First stop band for sound in a laminate of four layers

Longitudinal waves cross an infinite laminate of period 1, obeying −(p u′)′ = λ w u with λ = (2πν)². Its layers have thicknesses d = 0.2, 0.4, 0.1 and 0.3, moduli p = 10, 50, 4 and 1, and densities w = 1, 5, 2 and 1.5. Bound the frequencies ν₁ and ν₂ at the edges of the first gap.

Bounds are rounded outwards (lower ones down, upper ones up). Percentages come from the printed numbers, and those after “at least” are rounded down.

The edges are the two lowest antiperiodic eigenvalues λⱼ = 1/xⱼ, and by Hadamard's theorem the period's transfer matrix has (2 + tr T)/4 = Π(1 − λxⱼ). A layer with r = d/p, m = wd and φ² = λrm multiplies (u, pu′) by [[cos φ, r sin φ/φ], [−λm sin φ/φ, cos φ]]. The running product T is a power series with exact rational coefficients, shown here cut short and rounded:

through layer | r | m | T₁₁ | T₁₂ | T₂₁ | T₂₂
1 | 0.02 | 0.2 | 1 − 0.002λ + 6.6667×10⁻⁷λ² | 0.02 − 1.3333×10⁻⁵λ | −0.2λ + 0.00013333λ² | 1 − 0.002λ + 6.6667×10⁻⁷λ²
2 | 0.008 | 2 | 1 − 0.0116λ + 3.2667×10⁻⁵λ² | 0.028 − 0.00021067λ | −2.2λ + 0.011067λ² | 1 − 0.05λ + 0.00016067λ²
3 | 0.025 | 0.2 | 1 − 0.0691λ + 0.00038521λ² | 0.053 − 0.0015515λ | −2.4λ + 0.019053λ² | 1 − 0.0581λ + 0.00033351λ²
4 | 0.3 | 0.45 | 1 − 0.8566λ + 0.027725λ² | 0.353 − 0.029309λ | −2.85λ + 0.22227λ² | 1 − 0.14945λ + 0.0062494λ²

The full, unrounded product has
(2 + tr T)/4 ≈ 1 − 0.2515125 λ + 0.008493567 λ² − 0.0001077367 λ³ + 7.324121×10⁻⁷ λ⁴ − 3.126242×10⁻⁹ λ⁵ + …

The xⱼ are the Green's operator's eigenvalues, all positive, and Newton's identities give its traces sₙ = Σ xⱼⁿ:
s₁ = Σr Σm/4 = 0.353×2.85/4 = 0.2515125
s₂ ≈ 0.2515125 s₁ − 0.008493567 × 2 ≈ 0.04627140
s₃ ≈ 0.2515125 s₂ − 0.008493567 s₁ + 0.0001077367 × 3 ≈ 0.009824807
s₄ ≈ 0.2515125 s₃ − 0.008493567 s₂ + 0.0001077367 s₁ − 7.324121×10⁻⁷ × 4 ≈ 0.002102220
s₅ ≈ 0.2515125 s₄ − 0.008493567 s₃ + 0.0001077367 s₂ − 7.324121×10⁻⁷ s₁ + 3.126242×10⁻⁹ × 5 ≈ 0.0004501035

Since x₁ ≤ s₁, ν₁ ≥ 0.317 (Lyapunov, Krein). The ratio sₙ/sₙ₋₁ bounds x₁ from below, being a weighted mean of the xⱼ. Likewise the roots of (s₃ − xs₂)(s₅ − xs₄) = (s₄ − xs₃)² are Ritz values, and bound x₁ and x₂ from below. From these s₂ to s₅, x² − 0.231974x + 0.00382271 ≈ 0, so x₁ ≥ 0.21412 and x₂ ≥ 0.0178. Each leaves less of s₅ for the other: x₁⁵ + x₂⁵ ≤ s₅, with x₂ ≤ x₁, gives x₁ ≤ 0.21413 and x₂ ≤ 0.0307. The exact traces confirm all four. Without rounding, in terms of ν = 1/(2π√x), and ending at other traces, against a true gap of about 0.7934 (uncertified, from the roots of 2 + tr T):

last trace | ν₁ | ν₂ | share of the gap proved
1 | ≥ 0.317 | ≥ 0.448 | none
2 | [0.343, 0.372] | ≥ 0.476 | 13.1%
3 | [0.3439, 0.3454] | ≥ 0.633 | 36.2%
4 | [0.343942, 0.343999] | [0.789, 1.549] | 56.1%
5 | [0.3439450, 0.3439461] | [0.968, 1.192] | 78.7%
6 | [0.3439451, 0.3439452] | [1.077, 1.148] | 92.4%
7 | [0.3439451, 0.3439452] | [1.121, 1.140] | 97.9%
8 | [0.3439451, 0.3439452] | [1.1336, 1.1379] | 99.5%
9 | [0.3439451, 0.3439452] | [1.13654, 1.13750] | 99.9%

Nine traces take 32 ms and forbid 0.3439452 < ν < 1.13654, a band 107% as wide as its central frequency. By their upper bounds, the two edges supply at least 85% and 7.7% of s₁, and 99% and 0.076% of s₃. The travel time is Σ√(rm) ≈ 0.06325 + 0.1265 + 0.07071 + 0.3674, so Bragg's condition gives ν ≈ 0.796, inside the gap.